Temple and Schur bounds for Ni₅ as a trigonal bipyramid without equatorial bonds

All 5 sites are Ni²⁺ (s = 1). H = Σ J Sᵢ·Sⱼ over 6 bonds (model values, cm⁻¹):
J = 5 on 1–5, 2–5
J = 4 on 1–4, 2–4, 3–4
J = 3 on 3–5
Bound E(S), the lowest energy of total spin S, and find the ground state's spin.

Bounds are rounded outwards (lower ones down, upper ones up), and the squared elements w and the terms of Schur's sum are rounded up. Errors and differences come from the printed numbers.

With S(…) summing spins, H is H₀ = 4 S(1,2,3)·S(4,5) plus V = S₁·S₅ + S₂·S₅ − S₃·S₅. If S(1,3), S(1,2,3) and S(4,5) have spins a, b and c, H₀ has Kambe's levels ε = −2 b(b+1) − 2 c(c+1) + 2 S(S+1). Piece by piece,
  S₅·S(1,2) ≥ −1×(2 + 1) = −3
  −S₃·S₅ ≥ −1×1 = −1
So V ≥ −3 − 1 = −4.

By Weyl, a sector's nth level is at least its nth ε − 4; ρ is this bound for n = 2. Its first Kambe state has ⟨H⟩ = η ≥ E, where each bond of V adds J × projection factors × the dot product of the groups it joins. V's squared elements w to other states follow from 6j symbols, and only nonzero ones are listed. Temple gives E ≥ η − Σw/(ρ − η) if η < ρ. The Schur complement gives E ≥ L if L < ρ and Σ w/(ε − 4 − L) ≤ η − L.

S = 1, 15 multiplets: (a, b, c) = (2, 3, 2) at ε = −32, (1, 2, 2) at −20, (2, 2, 2) at −20, (0, 1, 2) at −12, …
  η = −32 + 1×(1/3)×(1/2)×(−8) + 1×(1/3)×(1/2)×(−8) − 1×(1/3)×(1/2)×(−8) = −100/3, between −33.33334 and −33.33333, and ρ = −24.
  To (1, 2, 2) at −20: w = (1 + 1)²×7/60 < 0.46667
  To (2, 2, 2) at −20: w = (1 − 2×1 − 1)²×7/180 < 0.15556
  To (1, 2, 1) at −12: w = (1 + 1)²×7/20 = 1.4
  To (2, 2, 1) at −12: w = (1 − 2×1 − 1)²×7/60 < 0.46667
  Temple: E ≥ −33.33334 − 2.4889/9.33333 ≥ −33.601.
  Schur: L = −33.506 works, as 0.46667/9.506 + 0.15556/9.506 + 1.4/17.506 + 0.46667/17.506 ≤ 0.0491 + 0.01637 + 0.07998 + 0.02666 = 0.17211 ≤ 0.17266.

S = 0, 6 multiplets: (a, b, c) = (1, 2, 2) at ε = −24, (2, 2, 2) at −24, (0, 1, 1) at −8, (1, 1, 1) at −8, …
  η = −24 + 1×(1/4)×(1/2)×(−6) + 1×(1/2)×(1/2)×(−6) − 1×(1/4)×(1/2)×(−6) = −25.5. The lowest ε is degenerate, so Weyl's E ≥ −28 stands.

S = 2, 15 multiplets: (a, b, c) = (2, 3, 2) at ε = −24, (2, 3, 1) at −16, (1, 2, 2) at −12, (2, 2, 2) at −12, …
  η = −24 + 1×(1/3)×(1/2)×(−6) + 1×(1/3)×(1/2)×(−6) − 1×(1/3)×(1/2)×(−6) = −25, and ρ = −20.
  To (2, 3, 1) at −16: w = (1 + 1 − 1)²×2/9 < 0.2223
  To (1, 2, 2) at −12: w = (1 + 1)²×3/10 = 1.2
  To (2, 2, 2) at −12: w = (1 − 2×1 − 1)²×1/10 = 0.4
  To (1, 2, 1) at −4: w = (1 + 1)²×7/30 < 0.9334
  To (2, 2, 1) at −4: w = (1 − 2×1 − 1)²×7/90 < 0.3112
  Temple: E ≥ −25 − 3.0669/5 ≥ −25.614.
  Schur: L = −25.287 works, as 0.2223/5.287 + 1.2/9.287 + 0.4/9.287 + 0.9334/17.287 + 0.3112/17.287 ≤ 0.0421 + 0.1293 + 0.0431 + 0.054 + 0.0181 = 0.2866 ≤ 0.287.

Diagonalization certifies −33.473641 ≤ E(1) ≤ −33.473640. Errors from that upper end, relative to η − E ≈ −33.33333 + 33.47364 = 0.14031, with Schur and Ritz keeping the lowest Kambe states exactly:
  Weyl: ≥ −36 (1801%)
  Temple: ≥ −33.601 (91%)
  1 state: ≥ −33.506 (23%), ≤ −33.33333 (100%)
  3 states: ≥ −33.488 (10%), ≤ −33.386 (62%)
  8 states: ≥ −33.47389 (0.18%), ≤ −33.4724 (0.88%)
  11 states: ≥ −33.473699 (0.042%), ≤ −33.47322 (0.30%)
Second-order perturbation theory, −33.33333 − 0.46667/12 − 0.15556/12 − 1.4/20 − 0.46667/20 ≈ −33.4785, is too low by 3.5% of η − E.

For other spins Weyl gives E(3) ≥ −16 from (2, 3, 2), E(4) ≥ 0 from (2, 3, 2), E(5) ≥ 20 from (2, 3, 2). So S = 1 is lowest, by between −28 + 33.47364 = 5.47364 and −25.5 + 33.473641 = 7.973641 cm⁻¹.